Blume–Emery–Griffiths model on the two-sublattice bcc lattice, with J₁, J₂, K₁ and D

The infinite two-sublattice bcc lattice consists of the integer points (x, y, z) with all three coordinates even (type A) or all odd (type B), with metric R² = x² + y² + z². Each site has a spin S = 0 or ±1, and H = Σ J SᵢSⱼ + Σ K Sᵢ²Sⱼ² + Σ D Sᵢ², counting each pair once, with couplings labelled by symmetry class.

class | R² | example | pairs per site
1 | 3 | (0,0,0) to (1,1,1), A–B | 4
2 | 4 | (0,0,0) to (2,0,0), A–A | 3/2

Bound the ground-state energy per site, E₀, for (J₁, J₂, K₁, D) = (−5, 4, 4, 11), (−4, 1, −1, 2) and (4, 1, 4, 6).

With spatial averages Q = ⟨S²⟩, C = ⟨SᵢSⱼ⟩ and X = ⟨Sᵢ²Sⱼ²⟩, the energy per site is E = 4J₁C₁ + (3/2)J₂C₂ + 4K₁X₁ + (1/2)DQ_A + (1/2)DQ_B. An inequality that holds in every state of a small cluster can be averaged over all the cluster's symmetry images. That makes it a linear constraint on these moments in any configuration, periodic or not. Below, a, b, c, … are the values on a cluster's sites, in order, and brackets give the classes of their pairs. Each step adds a constraint that the last optimum violates, and minimizes E again. The steps were picked from a wider search, with the final certificate known.

For (−5, 4, 4, 11), E = (11/2)Q_A + (11/2)Q_B − 20C₁ + 6C₂ + 16X₁. Term by term, E ≥ −26 at the moments (Q_A, Q_B, C₁, C₂, X₁) = (0, 0, 1, −1, 0).
On the pair a (0,0,0), b (1,1,1) [types AB; in class 1], −ab + a²b² ≥ 0 in all 3² states, so L₁ = −C₁ + X₁ ≥ 0. It was −1 at the last optimum; now linear programming gives E ≥ −10 at (0, 0, 1, −1, 1).
On (0,0,0), (2,0,0) [types AA; in class 2], a² + b² + 2ab ≥ 0 in all 3² states, so L₂ = Q_A + C₂ ≥ 0. It was −1; now E ≥ −9/2 at (1, 0, 1, −1, 1).
On the sites of L₁, b² − a²b² ≥ 0 in all 3² states, so L₃ = Q_B − X₁ ≥ 0. It was −1; now E ≥ −1/2 at (1, 0, 0, −1, 0).
The certificate is E + 1/2 = 20L₁ + (11/2)L₂ + 4L₃ + (3/2)Q_B + (1/2)(1 + C₂), in which no term is negative. From above, a search of periodic cells suggests S = −1 where x + y + z ≡ 0 mod 4; S = +1 for 2; otherwise S = 0 (4-site cell). Per cell SᵢSⱼ sums to 0 over 16 and −6 over 6 pairs, which matches the optimum, so E₀ = −1/2.
Relative to the ordering energy (a uniformly random configuration’s energy minus this one’s), 130/9 + 1/2 = 269/18, the gap went 171%, 64%, 27%, 0, and dropping one constraint reopens it to 134% (L₁), 37% (L₂) or 27% (L₃). For general couplings the multipliers are −4J₁ on L₁, D/2 on L₂, −4J₁ − 4K₁ on L₃, (8J₁ + 8K₁ + D)/2 on Q_B and (3J₂ − D)/2 on (1 + C₂). Varying D alone, the proof holds for 8 ≤ D ≤ 12. Above 12 the structure is beaten by S = 0 everywhere, with moments (0, 0, 0, 0, 0).

For (−4, 1, −1, 2), E = Q_A + Q_B − 16C₁ + (3/2)C₂ − 4X₁. With L₁ to L₃, E ≥ −39/2 at (1, 1, 1, −1, 1).
On the triangle a (0,0,0), b (2,0,0), c (1,1,1) [types AAB; ac, bc in class 1; ab in 2], a² + b² + 2c² + 2ab − 2ac − 2bc − a²c² − b²c² ≥ 0 in all 3³ states, so L₄ = Q_A + Q_B − 2C₁ + C₂ − X₁ ≥ 0. It was −2; now E ≥ −33/2 at (1, 1, 1, 1, 1).
The certificate is E + 33/2 = (3/2)L₄ + (1/2)(1 − Q_A) + (1/2)(1 − Q_B) + 13(1 − C₁) + (5/2)(1 − X₁). Take S = −1 everywhere. Per cell SᵢSⱼ sums to 8 over 8 and 3 over 3 pairs, which matches the optimum, so E₀ = −33/2.
Relative to the ordering energy, −4/9 + 33/2 = 289/18, the gap went 19%, 0, and dropping one constraint reopens it to 19% (L₄). As C₂ = 1 + L₄ + (1 − Q_A) + (1 − Q_B) − 2(1 − C₁) − (1 − X₁), and C₂ ≤ 1 always, any configuration within ε of E₀ has 1 − (2/5)ε ≤ C₂ ≤ 1.

For (4, 1, 4, 6), E = 3Q_A + 3Q_B + 16C₁ + (3/2)C₂ + 16X₁. With L₁ to L₄, E ≥ −16 at (0, 0, −1, 0, 0).
On the sites of L₁, ab + a²b² ≥ 0 in all 3² states, so L₅ = C₁ + X₁ ≥ 0. It was −1; now E ≥ 0 at (0, 0, 0, 0, 0).
The certificate is E = (3/2)L₂ + 16L₅ + (3/2)Q_A + 3Q_B. Take S = 0 everywhere. Per cell SᵢSⱼ sums to 0 over 8 and 0 over 3 pairs, which matches the optimum, so E₀ = 0.
Relative to the ordering energy, 100/9, the gap went 144%, 0, and dropping one constraint reopens it to 144% (L₅). Dropping just L₂ costs nothing. For general couplings the multipliers are 3J₂/2 on L₂, 4J₁ − 4K₁ on L₃, 4J₁ on L₅, (D − 3J₂)/2 on Q_A and (8K₁ + D − 8J₁)/2 on Q_B. Varying J₂ alone, the proof holds for 0 ≤ J₂ ≤ 2. Above 2 the structure is beaten by S = −1 where x + y + z ≡ 0 mod 4; S = +1 for 2; otherwise S = 0 (4-site cell), with moments (1, 0, 0, −1, 0).

The searches whose results were kept took 0.02 s, with candidate clusters and inequalities already listed.